Delsarte–Yudin bounds for 70 quaternionic lines on ℍP³ with the frame potential (1 − r²)⁴

N = 70 lines in quaternionic 4-space act as classical particles. Unit vectors x and y have the distance r = √(1 − |⟨x,y⟩|²). The energy E sums (1 − r²)⁴ over all 2415 pairs, and E₀ is its minimum.

Bounds are rounded outwards (lower ones down, upper ones up). Gaps come from the printed bounds, and shares of the gap are rounded so that they add up.

With t = |⟨x,y⟩|², a pair has f(t) = t⁴. The zonal polynomials of ℍP³ are P₁ = (4t − 1)/3, P₂ = (15t² − 9t + 1)/7, P₃ = (55t³ − 55t² + 15t − 1)/14, P₄ = (1001t⁴ − 1430t³ + 660t² − 110t + 5)/126, … By the addition theorem, each structure factor S_k = 1 + (1/35) Σ_pairs P_k(t) is a sum of squares. For h = Σ c_k P_k,
E = 2450 c₀ − 35 h(1) + Σ_pairs (f − h) + 35 Σ_(k≥1) c_k S_k,
so E₀ ≥ 2450 c₀ − 35 h(1) if h ≤ f and c₁, c₂, … ≥ 0.

Where should h touch f? The uniform moments are ⟨t^j⟩ = 1/4, 1/12, 1/30, … If S₁ to S_m vanished, a particle's 69 partners would have Σ t^j = 70⟨t^j⟩ − 1 = 33/2, 29/6, 4/3, … up to j = m. Rule m, the Gauss or Radau quadrature for these sums, puts w partners at each root t of a polynomial. As f's derivatives are nonnegative, its Hermite interpolant there is an h ≤ f. Each has c_k ≥ 0, and proves E₀ ≥ 35 Σ w f. The last column is the rule's own 1 + Σ w P_(m+1)(t), which no real configuration can make negative. All entries are calculated from the unrounded t and w.
m | polynomial | t (w) | f(t) | lower bound | S_(m+1)
1 | 46t − 11 | 0.239 (69) | 0.003270 | 7.89 | −1.9
2 | t(99t − 29) | 0 (12.67), 0.293 (56.33) | 0, 0.007363 | 14.51 | 0.32
At m = 3, 45t² − 9t − 1 has a root outside (0, 1). Rule 2 has S₄ = 1.9, S₅ = 0.53, S₆ = 1.2, S₇ = 0.94, S₈ = 1.1, and nothing negative up to k = 14, so by duality those degrees add nothing.

For an explicit h of degree 2, round the nodes to 0, 0.3, 0.3 (doubled where h is tangent). Calculated unrounded and shown to 5 decimals, f's divided differences are
order 0: 0, 0.0081, 0.0081
order 1: 0.027, 0.108
order 2: 0.27
h = 0.027t + 0.27t(t − 0.3)
= −0.054t + 0.27t²
= 0.009 + 0.081 P₁ + 0.126 P₂.
Here f − h = t(t − 0.3)² f⁽³⁾(ξ)/6 ≥ 0, h(1) = 0.216 and E₀ ≥ 14.4.

The best of 1000 numerical descents has, numerically, 70 inequivalent sites, with t from 6×10⁻⁵ to 0.405. Its verified energy gives 14.51 ≤ E₀ ≤ 15.94. Relative to the upper bound, the gap is 51% at degree 1 and 9.0% at 2.

Of the remaining gap of 1.43, Σ (f − h) supplies 89.3% (all shares are uncertified, and from unrounded values). Here the trial's pairs are assigned to the relaxed optimum's nearest shell in t:
r | partners, relaxed | partners, trial | share of gap
0.841 | 56.3 | 55.57 | 62.7%
1.000 | 12.7 | 13.43 | 26.6%
The S_k supply 10.7%. Forbidding P_k at degree 2 adds the last column to the relative gap. A 0 means zero within the solvers' tolerance.
k | c_k | relaxed S_k | trial S_k | share of gap | loss
1 | 0.0781 | 0 | 0.0073 | 1.4% | 91%
2 | 0.120 | 0 | 0.032 | 9.3% | 42%